Temple and Schur bounds for Mn₄ as an open chain of 4

Sites 1, 4 are Mn⁴⁺ (s = 3/2); sites 2, 3 are Mn³⁺ (s = 2). H = Σ J Sᵢ·Sⱼ over 3 bonds (model values, cm⁻¹):
J = 20 on 1–2, 3–4
J = 6 on 2–3
Bound E(S), the lowest energy of total spin S, and find the ground state's spin.

Bounds are rounded outwards (lower ones down, upper ones up), and the terms of Schur's sum are rounded up. Errors and differences come from the printed numbers.

With S(…) summing spins, H is H₀ = 20 S₁·S₂ + 20 S₃·S₄ plus V = 6 S₂·S₃. If S(1,2) and S(3,4) have spins a and b, H₀ has Kambe's levels ε = 10 a(a+1) + 10 b(b+1) − 195. Also 6 S₂·S₃ ≥ −6×2×(2 + 1) = −36.

By Weyl, a sector's nth level is at least its nth ε − 36; ρ is this bound for n = 2. Its first Kambe state has ⟨H⟩ = η ≥ E, where each bond of V adds J × projection factors × the dot product of the groups it joins. V's squared elements w to other states follow from 6j symbols, and only nonzero ones are listed. Temple gives E ≥ η − Σw/(ρ − η) if η < ρ. The Schur complement gives E ≥ L if L < ρ and Σ w/(ε − 36 − L) ≤ η − L.

S = 0, 4 multiplets: (a, b) = (1/2, 1/2) at ε = −180, (3/2, 3/2) at −120, (5/2, 5/2) at −20, (7/2, 7/2) at 120.
  η = −180 + 6×2×2×(−3/4) = −198, and ρ = −156.
  To (3/2, 3/2) at −120: w = 6²×9/2 = 162
  Temple: E ≥ −198 − 162/42 ≥ −201.86.
  Schur: L = −201.56 works, as 162/45.56 ≤ 3.556 ≤ 3.56.

S = 1, 10 multiplets: (a, b) = (1/2, 1/2) at ε = −180, (1/2, 3/2) at −150, (3/2, 1/2) at −150, (3/2, 3/2) at −120, …
  η = −180 + 6×2×2×(1/4) = −174, and ρ = −186.
  To (1/2, 3/2) at −150: w = 6²×4 = 144
  To (3/2, 1/2) at −150: w = 6²×4 = 144
  To (3/2, 3/2) at −120: w = 6²×5/2 = 90
  Temple fails, as η ≥ ρ.
  Schur: L = −198.73 works, as 144/12.73 + 144/12.73 + 90/42.73 ≤ 11.31187 + 11.31187 + 2.10625 = 24.72999 ≤ 24.73.

S = 2, 13 multiplets: (a, b) = (1/2, 3/2) at ε = −150, (3/2, 1/2) at −150, (3/2, 3/2) at −120, (1/2, 5/2) at −100, …
  η = −150 + 6×2×(4/5)×(3/4) = −142.8. The lowest ε is degenerate, so Weyl's E ≥ −186 stands.

Diagonalization certifies −200.47656 ≤ E(0) ≤ −200.47655. Errors from that upper end, relative to η − E ≈ −198 + 200.47655 = 2.47655, with Schur and Ritz keeping the lowest Kambe states exactly:
  Weyl: ≥ −216 (627%)
  Temple: ≥ −201.86 (56%)
  1 state: ≥ −201.56 (44%), ≤ −198 (100%)
  2 states: ≥ −200.4791 (0.10%), ≤ −200.452 (0.99%)
  3 states: ≥ −200.47656 (<0.01%), ≤ −200.47653 (<0.01%)
Second-order perturbation theory, −198 − 162/60 ≈ −200.70, is too low by 9.0% of η − E.

For other spins Weyl gives E(3) ≥ −156 from (3/2, 3/2), E(4) ≥ −106 from (3/2, 5/2), E(5) ≥ −56 from (5/2, 5/2), and no less for the rest. So S = 0 is lowest, by between −198.73 + 200.47655 = 1.74655 and −174 + 200.47656 = 26.47656 cm⁻¹.